Testing the harmonic approximation for a sextic potential in three dimensions

(a) A particle in three dimensions has H = −∇² + V with V = r⁶/2 + 9r⁴ + 4r² (ħ²/2m = 1). E₀ is its lowest energy. Let C be the estimate of E₀ from the harmonic approximation at the minimum of V. Prove or refute the claim E₀ ≥ C.
(b) As in (a), with V = 2r⁶ + 9r⁴ + 4r².
(c) As in (a), with V = 9r⁶ + 9r⁴ + 4r².

Bounds are rounded outwards (lower ones down, upper ones up). Gaps and percentages come from the rounded numbers as printed.

(a) The ground state has no node, so work among radial states. Here ∇²ψ = ψ″ + 2ψ′/r, with weight r².

V is least at r = 0, where V ≈ 4r², a 3-dimensional oscillator. So C = 3·2 = 6.

For real W(r), integrating ‖ψ′ + Wψ‖² by parts gives H = A†A + U, with A = d/dr + W and U = V + div W − W², where div W = W′ + 2W/r (it is enough to treat ψ that vanish near r = 0). As A†A ≥ 0, E₀ ≥ inf U, and a number lies under U if the difference can be written with no negative term. With W = ar, U = r⁶/2 + 9r⁴ + (4 − a²)r² + 3a, and inf U is largest near a = 3.47. For W = 3r,
  div W = 9 and W² = 9r²
  U = r⁶/2 + 9r⁴ − 5r² + 9
  U − 33/4 = r⁶/2 + 9r⁴ − 5r² + 3/4 = (25/3)(r² − 3/10)² + r⁶/2 + 2r⁴/3 ≥ 0
so E₀ ≥ 33/4 = 8.25. That exceeds C, so the claim is true here.

Upper bound. The mean energy of any trial state is at least E₀. The state ψ = e^(−ar²/2) has ⟨rⁿ⁺²⟩/⟨rⁿ⟩ = (n + 3)/(2a), and kinetic energy 3a/2. So ⟨H⟩ = 3a/2 + 105/(16a³) + 135/(4a²) + 6/a, which has a minimum near a = 4.01, and a = 4 gives E₀ ≤ 6 + 105/1024 + 135/64 + 3/2 = 9945/1024 < 9.712.

A more flexible state does better. Take ψ = (1 + r²)φ with φ = e^(−21r²/8), so that ψ′/φ = −21r³/4 − 13r/4. Averaging over the normalized φ², ⟨rⁿ⁺²⟩/⟨rⁿ⟩ = 2(n + 3)/21, so ⟨r²⟩ = 2/7, ⟨r⁴⟩ = 20/147, ⟨r⁶⟩ = 40/441, ⟨r⁸⟩ = 80/1029 and ⟨r¹⁰⟩ = 1760/21609. Then
  norm = ⟨r⁴ + 2r² + 1⟩ = 20/147 + 4/7 + 1 = 251/147
  kinetic = ⟨441r⁶/16 + 273r⁴/8 + 169r²/16⟩ = 5/2 + 65/14 + 169/56 = 569/56
  potential = ⟨r¹⁰/2 + 10r⁸ + 45r⁶/2 + 17r⁴ + 4r²⟩ = 880/21609 + 800/1029 + 100/49 + 340/147 + 8/7 = 136456/21609
and E₀ ≤ (569/56 + 136456/21609)/(251/147) < 9.649.

So 8.250 ≤ E₀ ≤ 9.649, a gap of 15% of the zero-point energy. Numerically (uncertified) E₀ ≈ 9.6386. On the same scale the lower bound misses it by 14%, and the upper bounds 9.712 and 9.649 by 0.76% and 0.11%. C = 6 lies below the numerical E₀ by 38% of that scale.

(b) V is least at r = 0, where V ≈ 4r², a 3-dimensional oscillator. So C = 3·2 = 6.

With W = ar, U = 2r⁶ + 9r⁴ + (4 − a²)r² + 3a, and inf U is largest near a = 3.56. For W = 4r,
  div W = 12 and W² = 16r²
  U = 2r⁶ + 9r⁴ − 12r² + 12
  U − 8 = 2r⁶ + 9r⁴ − 12r² + 4 = 9(r² − 2/3)² + 2r⁶ ≥ 0
so E₀ ≥ 8. That exceeds C, so the claim is true here.

Upper bound. The state ψ = e^(−ar²/2) has ⟨rⁿ⁺²⟩/⟨rⁿ⟩ = (n + 3)/(2a), and kinetic energy 3a/2. So ⟨H⟩ = 3a/2 + 105/(4a³) + 135/(4a²) + 6/a, which has a minimum near a = 4.20, and a = 4 gives E₀ ≤ 6 + 105/256 + 135/64 + 3/2 = 2565/256 < 10.020.

A more flexible state does better. Take ψ = (1 + 2r²)φ with φ = e^(−3r²), so that ψ′/φ = −12r³ − 2r. Averaging over the normalized φ², ⟨rⁿ⁺²⟩/⟨rⁿ⟩ = (n + 3)/12, so ⟨r²⟩ = 1/4, ⟨r⁴⟩ = 5/48, ⟨r⁶⟩ = 35/576, ⟨r⁸⟩ = 35/768 and ⟨r¹⁰⟩ = 385/9216. Then
  norm = ⟨4r⁴ + 4r² + 1⟩ = 5/12 + 1 + 1 = 29/12
  kinetic = ⟨144r⁶ + 48r⁴ + 4r²⟩ = 35/4 + 5 + 1 = 59/4
  potential = ⟨8r¹⁰ + 44r⁸ + 54r⁶ + 25r⁴ + 4r²⟩ = 385/1152 + 385/192 + 105/32 + 125/48 + 1 = 10627/1152
and E₀ ≤ (59/4 + 10627/1152)/(29/12) = 27619/2784 < 9.921.

So 8.000 ≤ E₀ ≤ 9.921, a gap of 19% of the zero-point energy. Numerically (uncertified) E₀ ≈ 9.8963. On the same scale the lower bound misses it by 19%, and the upper bounds 10.020 and 9.921 by 1.2% and 0.25%. C = 6 lies below the numerical E₀ by 39% of that scale.

(c) V is least at r = 0, where V ≈ 4r², a 3-dimensional oscillator. So C = 3·2 = 6.

With W = ar, U = 9r⁶ + 9r⁴ + (4 − a²)r² + 3a, and inf U is largest near a = 3.87. For W = 4r,
  div W = 12 and W² = 16r²
  U = 9r⁶ + 9r⁴ − 12r² + 12
  U − 55/6 = 9r⁶ + 9r⁴ − 12r² + 17/6 = 9r²(r² − 1/3)² + 15(r² − 13/30)² + 1/60 ≥ 0
so E₀ ≥ 55/6 > 9.166. That exceeds C, so the claim is true here.

Upper bound. The state ψ = e^(−ar²/2) has ⟨rⁿ⁺²⟩/⟨rⁿ⟩ = (n + 3)/(2a), and kinetic energy 3a/2. So ⟨H⟩ = 3a/2 + 945/(8a³) + 135/(4a²) + 6/a, which has a minimum near a = 4.84, and a = 5 gives E₀ ≤ 15/2 + 189/200 + 27/20 + 6/5 = 2199/200 = 10.995.

A more flexible state does better. Take ψ = (1 + 7r²/3)φ with φ = e^(−7r²/2), so that ψ′/φ = −49r³/3 − 7r/3. Averaging over the normalized φ², ⟨rⁿ⁺²⟩/⟨rⁿ⟩ = (n + 3)/14, so ⟨r²⟩ = 3/14, ⟨r⁴⟩ = 15/196, ⟨r⁶⟩ = 15/392, ⟨r⁸⟩ = 135/5488 and ⟨r¹⁰⟩ = 1485/76832. Then
  norm = ⟨49r⁴/9 + 14r²/3 + 1⟩ = 5/12 + 1 + 1 = 29/12
  kinetic = ⟨2401r⁶/9 + 686r⁴/9 + 49r²/9⟩ = 245/24 + 35/6 + 7/6 = 413/24
  potential = ⟨49r¹⁰ + 91r⁸ + 655r⁶/9 + 83r⁴/3 + 4r²⟩ = 1485/1568 + 1755/784 + 3275/1176 + 415/196 + 6/7 = 6011/672
and E₀ ≤ (413/24 + 6011/672)/(29/12) = 17575/1624 < 10.823.

So 9.166 ≤ E₀ ≤ 10.823, a gap of 15% of the zero-point energy. Numerically (uncertified) E₀ ≈ 10.7967. On the same scale the lower bound misses it by 15%, and the upper bounds 10.995 and 10.823 by 1.8% and 0.24%. C = 6 lies below the numerical E₀ by 44% of that scale.